Two-mode Dicke model of 20 qubits

N = 20 qubits with Pauli matrices X, Y, Z couple to two untruncated modes through q = a + a†, q′ = b + b† and y = ΣXᵢ/√N. In units of a's quantum,
H = a†a + 2.25b†b + 0.25ΣZᵢ + 0.5qy + 0.2q′y.
Enclose the ground energy E over all spin sectors, and ⟨q²⟩.

Bounds are rounded outwards (lower ones down, upper ones up), and product states' energies are rounded up. Gaps come from the printed numbers.

With |A|² = A†A, a†a = |a − a†|²/4 + q²/4 − 1/2, so the commuting coordinates x = (q, q′, y) have the potential xᵀKx/4, with K = [1, 0, 1; 0, 2.25, 0.4; 1, 0.4, 0]. The qubits' splitting is Δ = 0.5. If their total spin were an oscillator (Holstein–Primakoff), the squared frequencies would be the eigenvalues of diag(1, 2.25, 0.5)(K + diag(0, 0, 0.5)), so z³ − 6.3125z² + 5.898125z + 1.445625 = 0 and z ≈ −0.201, 1.41, 5.10. A negative root means that ⟨X⟩ = 0 is unstable at large N, so there is no estimate. A product state with ⟨X⟩ = 0.884, and each mode in its best Gaussian state, gives E ≤ −6.5225. Ritz's method on 19866 permutation-symmetric states about ⟨X⟩ = 0 gives E ≤ −6.5555, a gain of C ≈ 0.0330.

From below, subtract |A|²/4 for one operator A on each mode and each qubit, as if the ground state were a Gaussian in x.
For a: A = (a − a†) + 0.969q − 0.003q′ + 0.965y. Its commutator leaves (0.969 − 1)/2 = −0.0155.
For b: A = 1.5(b − b†) − 0.005q + 1.499q′ + 0.261y. Its commutator leaves (2.2485 − 2.25)/2 = −0.00075.
For a qubit: A = −icY + 1.036(X − y/√20) + (0.243q + 0.043q′ + 0.267y)/√20. Its own X has the weight 1.036 + (0.267 − 1.036)/20 = 0.99755, so c = 0.5/0.99755 ≈ 0.50123 makes the commutator supply 0.25Z. In the sum over the group, Σ(X − y/√N)² = N − y² and its cross terms cancel, so the group costs 20(c² + 1.036²)/4 ≤ 6.6227.
Let W's rows be the linear forms in x that end each A. What is left of K is
K + diag(0, 0, 1.036²) − WᵀW = [0.001965, −0.000047, 0.001339; −0.000047, 0.001141, 0.000175; 0.001339, 0.000175, 0.002661].
That is positive semidefinite, with the nonzero pivots 0.0020, 0.0011, 0.0017, so E ≥ −0.0155 − 0.00075 − 6.6227 = −6.63895.

With more digits, and with parts of W left out:
restriction | lower bound | gap/C | time
no x in the modes' A (adiabatic) | −8.148 | 48 | 10 ms
W diagonal | −7.726 | 35 | 10 ms
no q or q′ in the qubits' A | −6.648 | 2.8 | 10 ms
no y in the modes' A | −7.038 | 15 | 10 ms
no restriction | −6.6308 | 2.3 | 9 ms

Re-optimized squares give H + 0.05q² ≥ −5.9827 and H − 0.05q² ≥ −7.6938. Subtracting E ≤ −6.5555 and dividing shows 11.456 ≤ ⟨q²⟩ ≤ 22.766 in the ground state, where a's vacuum has 1.

With one thing changed, and C taken afresh in each row:
change | product state's ⟨X⟩ | its energy | oscillator estimate | E | gap/C
mode–qubit couplings × 0.25 | 0 | −5.0000000 | −5.0118214 | [−5.0117996, −5.0117956] | 3.4e-4
× 0.5 | 0 | −5.00000 | −5.05587 | [−5.05514, −5.05495] | 0.0035
× 0.75 | 0.558 | −5.087 | unstable | [−5.249, −5.217] | 0.25
× 1.5 | 0.978 | −12.5686 | unstable | [−12.6212, −12.5769] | 5.3
× 2 | 0.993 | −21.7139 | unstable | [−21.7444, −21.7169] | 9.2
each N × 4 | 0.884 | −26.090 | unstable | [−26.196, −26.121] | 2.4
each N × 20 | 0.884 | −130.451 | unstable | [−130.556, −130.482] | 2.4